Bounds from closed walks for the Hubbard model on the trimerized chain at n = 1

Spin-½ electrons move on an infinite one-dimensional lattice with sites A, B and C in each cell. Each cell's bonds, with the far end's cell offset in brackets, are of two types:
  α (in trimers): A–B, B–C, with t = 1
  β (between trimers): C–A(1), with t = 0.8
Each site has two bonds.

  H = −Σ_bonds t T_ij + Σ_sites U d_i,

with T_ij = Σ_σ (c†_iσ c_jσ + h.c.), n_i = n_i↑ + n_i↓ and d_i = n_i↑ n_i↓. Here U = 4. There is n = 1 electron per site, and e is the ground-state energy per site. What do closed walks prove about e and ⟨d⟩?

Bounds are rounded outwards (lower ones down, upper ones up), and quadrature weights so that they add up to 1. Gaps come from the printed bounds, as does the percentage after “at least”, which is rounded down.

The Langer–Mattis bound. The lattice is bipartite, so averaging over particle–hole conjugation makes every ⟨n_iσ⟩ = ½. Then b_iσ = (2n_i,−σ − 1)c_iσ has {b, b†} = 1 and ⟨{c, b†}⟩ = 0, so c and b obey Pauli's principle as two orbitals would. Since d = (c†b + b†c)/4 + n_σ/2, H is quadratic in them apart from U/4 per site, and a level ε of the hopping matrix gives the block [[ε, 0.5], [0.5, 0]] for each spin. Filling the negative levels gives
  e ≥ 1 − avg √(ε² + 1),
where avg is the mean over that matrix's spectrum. The Fermi sea in a staggered magnetic field ±Δ has ⟨d_i⟩ = ¼ − m_i², m_i being its staggered shift of ⟨n_i↑⟩. With |U|m² ≥ 2Δm − Δ²/|U|,
  e ≤ 1 + Δ²/4 − avg √(ε² + Δ²).

At wave number k the levels solve ε³ − 2.64ε + 1.6 cos k = 0. Let w count the walks of j steps to each site, weighted by the product of their t. Then Σw², averaged over the start, is M_2j = avg ε^2j.
  From A (and likewise C), by j:
    1: 1 on B; 0.8 on C(−1). Σw² = 1.64.
    2: 1.64 on A; 1 on C; 0.8 on B(−1). Σw² = 4.3296.
    3: 2.64 on B; 2.112 on C(−1); 0.8 on A(−1), A(1). Σw² = 12.710144.
    4: 4.3296 on A; 3.28 on C; 2.912 on B(−1); 0.8 on B(1); 0.64 on C(−2). Σw² ≈ 39.033.
    5: 7.6096 on B; 6.37568 on C(−1); 3.424 on A(−1), A(1); 0.8 on C(1); 0.64 on B(−2). Σw² ≈ 123.05.
  From B, by j:
    1: 1 on A, C. Σw² = 2.
    2: 2 on B; 0.8 on C(−1), A(1). Σw² = 5.28.
    3: 2.64 on A, C; 0.8 on B(−1), B(1). Σw² = 15.2192.
    4: 5.28 on B; 2.912 on C(−1), A(1); 0.8 on A(−1), C(1). Σw² = 46.117888.
    5: 7.6096 on A, C; 3.712 on B(−1), B(1); 0.64 on C(−2), A(2). Σw² ≈ 144.19.
    6: 15.2192 on B; 9.79968 on C(−1), A(1); 4.224 on A(−1), C(1); 0.64 on B(−2), B(2). Σw² ≈ 460.20.
Carried on to j = 6, this gives M_2 = (2 × 1.64 + 2)/3 = 1.76, M_4 = (2 × 4.3296 + 5.28)/3 = 4.6464, M_6 = 13.546496, M_8 ≈ 41.395, M_10 ≈ 130.10 and M_12 ≈ 416.57. Numbers marked ≈ are rounded from exact fractions, which the later steps use.

In x = ε², the square root has negative even derivatives and positive odd ones. So Gauss's quadrature overestimates its mean, and Radau's, with an extra node at x = 0, underestimates it.
  One Gauss node, at M_2: e ≥ 1 − √(1.76 + 1) ≥ −0.6614.
  One Radau node, at M_4/M_2 = 2.64 with weight M_2²/M_4 = 2/3, and Δ = 1.6: 1 + 0.64 − (1/3) × 1.6 − (2/3)√(2.64 + 2.56) gives e ≤ −0.4135.
More nodes are zeros of the orthogonal polynomials P_(j+1) = εP_j − a_j P_(j−1), with a_j = 1.76, 0.88, 100/121, 2824/3025, 0.88, 275/353. An equation with ≈ has rounded coefficients, and the nodes solve the exact one. Each sum is of weight × square root, and its bound is certified from unrounded values.
  Gauss, to M_6: 3025x² − 10486x + 4400 = 0 at 0.48843 and 2.97802; 0.48924 × 1.22001 + 0.51076 × 1.99450 ≈ 1.61559, so e ≥ −0.6156.
  Radau, to M_8, Δ = 1.6: 6875x² − 30250x + 26944 = 0 at 1.240379 and 3.159621; 0.209620 × 1.600000 + 0.384163 × 1.949456 + 0.406217 × 2.391573 ≈ 2.055798, so e ≤ −0.4157.
  Gauss, to M_10: 625x³ − 3300x² + 4356x − 800 = 0 at 0.21825, 1.79572 and 3.26603; 0.33334 × 1.10374 + 0.33333 × 1.67204 + 0.33333 × 2.06544 ≈ 1.61373, so e ≥ −0.6138.
  Radau, to M_12, Δ = 1.6: x³ − 6.059x² + 10.397x − 4.3331 ≈ 0 at 0.61447, 2.12313 and 3.32144; 0.14770 × 1.60000 + 0.26304 × 1.78170 + 0.29943 × 2.16405 + 0.28983 × 2.42517 ≈ 2.05585, so e ≤ −0.4158.
Walks of 16, 24 or 32 steps give −0.6137 ≤ e ≤ −0.4158, in <0.1 s. By Radau's rule the lower formula is at most −0.6136.

Anderson's bound instead spreads one cell of H − μN over equivalent terms of an operator h on the sites A0 B0 C0 A1 B1 C1, numbered from 1, and takes its lowest level over all particle numbers. Sites are named by position, so B1 is site B of cell 1. The best weights, at μ = 2.2, round to
  h = −0.56(T_12 + T_56)/2 − 1.44(T_23 + T_45)/2 − 0.8 T_34 + 0.26(d_1 + d_6)/2 + 7.74(d_3 + d_4)/2 + 4(d_2 + d_5)/2 − 0.33(n_1 + n_6)/2 − 4.07(n_3 + n_4)/2 − 2.2(n_2 + n_5)/2.
With 0, 1, 2, … electrons the lowest levels are about 0.00, −3.10, −5.44, −6.76, −7.82, −8.04, −8.239, −8.236, −8.218, −7.36, −6.24, −4.10, −1.20. The proved minimum gives e ≥ [−8.2392 + 2.2 × 3]/3 = −0.5464.
Below, U varies, and the best bounds' gap is relative to |upper bound|.
U | Langer–Mattis | cluster | upper bound | gap
1 | −0.9835 | −1.0148 | −0.9398 | 4.6%
2 | −0.8283 | −0.8204 | −0.7053 | 16%
4 | −0.6137 | −0.5464 | −0.4158 | 31%
8 | −0.3857 | −0.3035 | −0.2169 | 40%
16 | −0.2117 | −0.1570 | −0.1096 | 43%
The cluster is better at U = 2, 4, 8 and 16. At large U the two formulas tend to −3.52/|U| and −1.76/|U|.

At U = 4, a matrix-product state of bond dimension 100 improves the upper bound to −0.5149, so at least 50% of the gap between the two 32-step bounds lies on the upper side. Thus −0.5464 ≤ e ≤ −0.5149. The lower bound comes from the cluster, as worked above. Since e is concave in U with slope ⟨d⟩, the chord to U = 8 gives ⟨d⟩ ≥ (−0.3035 + 0.5149)/4 ≥ 0.052, and that to U = 2 gives ⟨d⟩ ≤ (−0.5149 + 0.8204)/2 ≤ 0.153. Uncertified, the lower formula's slope is 0.084, and the best trial state has 0.092.